Testing six moments of four fermion modes

The c are fermion operators, and n = c†c. Does any state have these means?
  (a) ⟨n₁⟩ = 0.64, ⟨n₃⟩ = 0.86, ⟨n₁n₄⟩ = 0.32, ⟨n₂n₃⟩ = 0.52, ⟨n₃c†₁c₄⟩ = 0.38, ⟨c†₁c†₂c₄c₃⟩ = 0.3
  (b) ⟨n₁⟩ = 0.2, ⟨n₃⟩ = 0.3, ⟨n₁n₄⟩ = 0, ⟨n₂n₃⟩ = 0.1, ⟨n₃c†₁c₄⟩ = 0.2, ⟨c†₁c†₂c₄c₃⟩ = −0.2
  (c) ⟨n₁⟩ = 0.1, ⟨n₃⟩ = 0.85, ⟨n₁n₄⟩ = 0.05, ⟨n₂n₃⟩ = 0.55, ⟨n₃c†₁c₄⟩ = −0.2, ⟨c†₁c†₂c₄c₃⟩ = −0.1
  (d) ⟨n₁⟩ = 0.78, ⟨n₃⟩ = 0.4, ⟨n₁n₄⟩ = 0, ⟨n₂n₃⟩ = 0.1, ⟨n₃c†₁c₄⟩ = −0.22, ⟨c†₁c†₂c₄c₃⟩ = 0.48

(a) For A = x₁·c†₂c₃ + x₂·n₃ + x₃·c†₄c₁ with real x, every state has ⟨A†A⟩ = xᵀMx ≥ 0 (the G condition). Here Mᵢⱼ is the real part of ⟨Oᵢ†Oⱼ⟩, for the operators O in A. The given means are real, so the adjoint of each operator has the same mean:
  M₁₁ = ⟨n₃⟩ − ⟨n₂n₃⟩; M₁₂ = 0; M₁₃ = −⟨c†₁c†₂c₄c₃⟩
  M₂₂ = ⟨n₃⟩; M₂₃ = ⟨n₃c†₁c₄⟩
  M₃₃ = ⟨n₁⟩ − ⟨n₁n₄⟩
With the given numbers, M = [[0.34, 0, −0.3], [0, 0.86, 0.38], [−0.3, 0.38, 0.32]]. No principal 2 × 2 minor is negative. Completing squares,
  50xᵀMx = (1/17)(17x₁ − 15x₃)² + (1/43)(43x₂ + 19x₃)² − (4116/731)x₃².

The squared forms are independent, so a negative coefficient makes xᵀMx negative for some x, and no state has these means. For example, A = −n₃ + c†₂c₃ + 2c†₄c₁ demands 4⟨n₁⟩ + 2⟨n₃⟩ − 4⟨n₁n₄⟩ − ⟨n₂n₃⟩ − 4⟨n₃c†₁c₄⟩ − 4⟨c†₁c†₂c₄c₃⟩ ≥ 0, but 4·0.64 + 2·0.86 − 4·0.32 − 0.52 − 4·0.38 − 4·0.3 = −0.24.

(b) With the given numbers, M = [[0.2, 0, 0.2], [0, 0.3, 0.2], [0.2, 0.2, 0.2]]. Completing squares,
  10xᵀMx = 2(x₁ + x₃)² + (1/3)(3x₂ + 2x₃)² − (4/3)x₃².

No state has these means: A = n₃ + c†₂c₃ − c†₄c₁ demands ⟨n₁⟩ + 2⟨n₃⟩ − ⟨n₁n₄⟩ − ⟨n₂n₃⟩ − 2⟨n₃c†₁c₄⟩ + 2⟨c†₁c†₂c₄c₃⟩ ≥ 0, but 0.2 + 2·0.3 − 0.1 − 2·0.2 + 2·(−0.2) = −0.1.

(c) With the given numbers, M = [[0.3, 0, 0.1], [0, 0.85, −0.2], [0.1, −0.2, 0.05]]. Completing squares,
  20xᵀMx = (2/3)(3x₁ + x₃)² + (1/3)(−12x₂ + x₃)² − 31x₂².

No state has these means: A = −n₃ + c†₂c₃ − 3c†₄c₁ demands 9⟨n₁⟩ + 2⟨n₃⟩ − 9⟨n₁n₄⟩ − ⟨n₂n₃⟩ + 6⟨n₃c†₁c₄⟩ + 6⟨c†₁c†₂c₄c₃⟩ ≥ 0, but 9·0.1 + 2·0.85 − 9·0.05 − 0.55 + 6·(−0.2) + 6·(−0.1) = −0.2.

(d) With the given numbers, M = [[0.3, 0, −0.48], [0, 0.4, −0.22], [−0.48, −0.22, 0.78]]. Completing squares,
  50xᵀMx = (3/5)(5x₁ − 8x₃)² + (1/15)(−55x₂ + 3x₃)² − (545/3)x₂².

No state has these means: A = n₃ + 3c†₂c₃ + 2c†₄c₁ demands 4⟨n₁⟩ + 10⟨n₃⟩ − 4⟨n₁n₄⟩ − 9⟨n₂n₃⟩ + 4⟨n₃c†₁c₄⟩ − 12⟨c†₁c†₂c₄c₃⟩ ≥ 0, but 4·0.78 + 10·0.4 − 9·0.1 + 4·(−0.22) − 12·0.48 = −0.42.